Ground-state phase diagram of the hard-core lattice gas on the layered tetragonal lattice

The infinite layered tetragonal lattice consists of the integer points (x, y, z), with metric R² = 2x² + 2y² + 3z². Each site has an occupation n = 0 or 1, and H = Σ V nᵢnⱼ − Σ μ nᵢ, counting each pair once, with couplings labelled by symmetry class. No two particles may form a pair of class 1, 2 or 3.

class | R² | example | pairs per site
1 | 2 | (0,0,0) to (1,0,0) | 2
2 | 3 | (0,0,0) to (0,0,1) | 1
3 | 4 | (0,0,0) to (1,1,0) | 2
4 | 5 | (0,0,0) to (1,0,1) | 4
6 | 8 | (0,0,0) to (2,0,0) | 2

Bound the ground-state energy per site, E₀, for all real V₄, V₆ and μ.

With spatial averages θ = ⟨n⟩ and P = ⟨nᵢnⱼ⟩, the energy per site is E = −μθ + 4V₄P₄ + 2V₆P₆. An inequality that holds in every state of a small cluster can be averaged over all the cluster's symmetry images. That makes it a linear constraint on these moments in any configuration, periodic or not. Below, a, b, c, … are the values on a cluster's sites, in order, and brackets give the classes of their pairs.

On the pair a (0,0,0), b (2,0,0) [in class 6], L₁ = ⟨b(1−a)⟩ = θ − P₆ ≥ 0.
On the triangle a (1,0,0), b (0,1,0), c (0,0,1) [ab excluded; ac, bc in class 4], the integer N = a+b−c has ⟨N⟩ = θ and ⟨N²⟩ = 3θ − 4P₄, so N(N−1) ≥ 0 gives L₂ = θ − 2P₄ ≥ 0.
On the square a (0,0,0), b (1,0,0), c (0,1,0), d (1,1,0) [all pairs excluded], only one particle fits, so L₃ = 1 − 4θ ≥ 0.
On a (0,−1,0), b (−1,0,0), c (1,0,0), d (0,1,0), e (0,0,1) [ab, ac, bd, cd excluded; ae, be, ce, de in 4; ad, bc in 6], N = a+b+c+d−e has ⟨N⟩ = 3θ and ⟨N²⟩ = 5θ − 8P₄ + 4P₆, so N(N−1) ≥ 0 gives L₄ = θ − 4P₄ + 2P₆ ≥ 0.
On the centred square a (0,−1,0), b (−1,0,0), c (0,0,0), d (1,0,0), e (0,1,0) [ab, ac, ad, bc, be, cd, ce, de excluded; ae, bd in 6], N = a+b+c+d+e has ⟨N⟩ = 5θ and ⟨N²⟩ = 5θ + 4P₆, so (N−1)(N−2) ≥ 0 gives L₅ = 1 − 5θ + 2P₆ ≥ 0.
On a (0,−1,0), b (−1,0,0), c (0,0,0), d (1,0,0), e (0,1,0), f (0,0,1) [ab, ac, ad, bc, be, cd, ce, cf, de excluded; af, bf, df, ef in 4; ae, bd in 6], N = a+b+c+d+e+f has ⟨N⟩ = 6θ and ⟨N²⟩ = 6θ + 8P₄ + 4P₆, so (N−1)(N−2) ≥ 0 gives L₆ = 1 − 6θ + 4P₄ + 2P₆ ≥ 0.

These, with the obvious P₄ ≥ 0 and P₆ ≥ 0, enclose a polytope with 7 vertices. As E is linear, its least value at a vertex bounds E₀ from below.

vertex | k with Lₖ = 0 | θ | P₄ | P₆ | E
I | 1, 2, 4 | 0 | 0 | 0 | 0
II | 1, 2, 3 | 1/4 | 1/8 | 1/4 | (2V₄ + 2V₆ − μ)/4
III | 2, 3, 4, 5 | 1/4 | 1/8 | 1/8 | (2V₄ + V₆ − μ)/4
IV | 3, 5, 6 | 1/4 | 1/16 | 1/8 | (V₄ + V₆ − μ)/4
V | 1, 3, 6 | 1/4 | 0 | 1/4 | (2V₆ − μ)/4
VI | 4, 5, 6 | 1/5 | 1/20 | 0 | (V₄ − μ)/5
VII | 6 | 1/6 | 0 | 0 | −μ/6

Periodic structures realize these:
I: the empty lattice.
II: particles only at (0,0,0), with periods (1,0,1), (1,0,−1), (0,2,0) (4-site cell, space group Cmmm).
III: particles only where 2x + y + 2z ≡ 0 mod 4 (4-site cell, space group Fmmm).
IV: particles only where x + 2y − z ≡ 0 mod 4 (4-site cell, space group C2/m).
V: particles only at (0,0,0), with periods (1,1,1), (1,−1,1), (−1,1,1) (4-site cell, space group I4/mmm).
VI: particles only where x + 2y − z ≡ 0 mod 5 (5-site cell, space group P-1).
VII: particles only where x + 2y + 3z ≡ 0 mod 6 (6-site cell, space group C2/m).

As all 7 are realized, the bound is always exact. A realized vertex is a ground state wherever no adjacent vertex (in brackets) is lower:
I: 2V₄ + 2V₆ ≥ μ (II), 2V₄ + V₆ ≥ μ (III), 2V₆ ≥ μ (V), V₄ ≥ μ (VI), μ ≤ 0 (VII).
II: μ ≥ 2V₄ + 2V₆ (I), V₆ ≤ 0 (III), V₄ ≤ 0 (V).
III: μ ≥ 2V₄ + V₆ (I), V₆ ≥ 0 (II), V₄ ≤ 0 (IV), μ ≥ 6V₄ + 5V₆ (VI).
IV: V₄ ≥ 0 (III), V₆ ≥ V₄ (V), μ ≥ V₄ + 5V₆ (VI).
V: μ ≥ 2V₆ (I), V₄ ≥ 0 (II), V₄ ≥ V₆ (IV), μ ≥ 6V₆ (VII).
VI: μ ≥ V₄ (I), 6V₄ + 5V₆ ≥ μ (III), V₄ + 5V₆ ≥ μ (IV), μ ≥ 6V₄ (VII).
VII: μ ≥ 0 (I), 6V₆ ≥ μ (V), 6V₄ ≥ μ (VI).

The last table starts from the box in which each moment has its own range, and admits the Lₖ by cluster size. It counts the region's vertices and those that a structure realizes. The searches whose results were kept took 0.02 s, with candidate clusters and inequalities already listed.

inequalities | vertices | realized | relative volume
none | 8 | 1 | 542
up to 2 sites | 6 | 1 | 271
up to 3 sites | 5 | 1 | 90.4
up to 4 sites | 5 | 3 | 1.41
up to 5 sites | 7 | 5 | 1.10
up to 6 sites | 7 | 7 | 1.00